Ground state of 11 particles with the Yukawa repulsion exp(−2r)/r on a cone

11 identical classical particles lie on the cone z = 0.5ρ, ρ ≤ 1 (ρ is the distance from the z axis). Each of the 55 pairs adds v = exp(−2r)/r, with r the straight-line distance. Enclose the lowest energy E₀ over all configurations.

Bounds, including the cost of any other n, are rounded outwards (lower ones down, upper ones up). Gaps come from the printed bounds.

The tangent in r² at r = 1.48 gives v ≥ 0.10433 − 0.03165r² (rounded outwards). All points lie in a ball of squared radius 1, so Σ_pairs r² ≤ 121, and E₀ ≥ 1.90. A regular 11-gon at ρ = 1 has the distances 0.563, 1.081, 1.511, 1.819, 1.98. Unrounded, they give v = 0.575, 0.106, 0.0322, 0.0145, 0.00964, so E₀ ≤ 8.12.

The best of 600 numerical descents (point group C10v), with its particles grouped by place on the meridian, and with distances and energies from the unrounded positions:
particles | ρ | z | azimuths φ (°) | nearest r | Σv within
1 | 0 | 0 | – | 1.118 | 0
10 | 1 | 0.5 | 0 36 72 108 144 180 216 252 288 324 | 0.618 | 5.91702
Pairs between rows add 0.95595. The total, verified and rounded up, gives E₀ ≤ 6.8730.

Let K(x, x′) = Σ_m K_m(s, s′) cos m(φ − φ′), s being the place on the meridian. If each K_m is a positive semidefinite form in a few functions of s, then Σ_ij K, with i = j included, is a sum of squares. Subtracting it and sharing the one-body terms among the pairs gives E₀ ≥ 55 min [v − 2K(x, x′) + W(x) + W(x′)] with W = −K(x, x)/10. With functions adapted to the trial configuration above, a semidefinite program picks K at sampled positions, and the minimum is then bounded rigorously on small cells that cover all positions. Its dual, the relaxed optimum, is a pair distribution that no configuration need have. The table gives its (uncertified) particle count and mean z in zones cut midway between the rows above. Gaps are relative to 11a|v′(a)| = 11.6, with a = 0.618 the median nearest distance.
functions for m = 0, 1, … | relaxed optimum | lower bound | gap | seconds
3 1 1 | 0.02 at 0.11, 10.98 at 0.5 | 3.69 | 27% | 5.6
4 2 1 1 1 | 1 at ≈0, 10 at 0.5 | 5.85 | 8.8% | 5.9
5 3 2 2 2 1 1 1 | 1 at ≈0, 10 at 0.5 | 6.8262 | 0.40% | 8.6
7 5 4 3 3 3 2 2 1 1 1 | 1.01 at ≈0, 9.99 at 0.5 | 6.8716 | 0.012% | 9.7

A harmonic costs nothing on a thin ring where its own sum vanishes. On the trial's largest row, the unrounded angles give Σ_ij cos m(φ − φ′) = 0, 0, 0, 0, 0, 0, 0, 0, 0, 100 for m = 1 to 10. Most of the best kernel's gap of 0.0014 is lost in passing from sampled positions to whole cells.

The number n of particles with z < 0.25 is 1 in the trial and 1.01 in the best kernel's relaxed optimum. Once n is fixed, pairs with two, one or no particles there can have separate minima. For n = 1 a new kernel gives 10 × 0.1097901 + 45 × 0.1283114 ≥ 6.8719. One more kernel is made for n = 0 and one for n = 2 to 11 together (23 s in all), and each n takes the best bound from any kernel, the earlier ones included:
n | E, at least
0 | 7.3423
1 | 6.8719
2 | 6.9215
3 | 7.1753
4 to 11 | 7.4599
Every ground state thus has n = 1, and any other n costs at least 0.048 more. In all, 6.8719 ≤ E₀ ≤ 6.8730, a gap of 0.0095% against the tangent's 43%.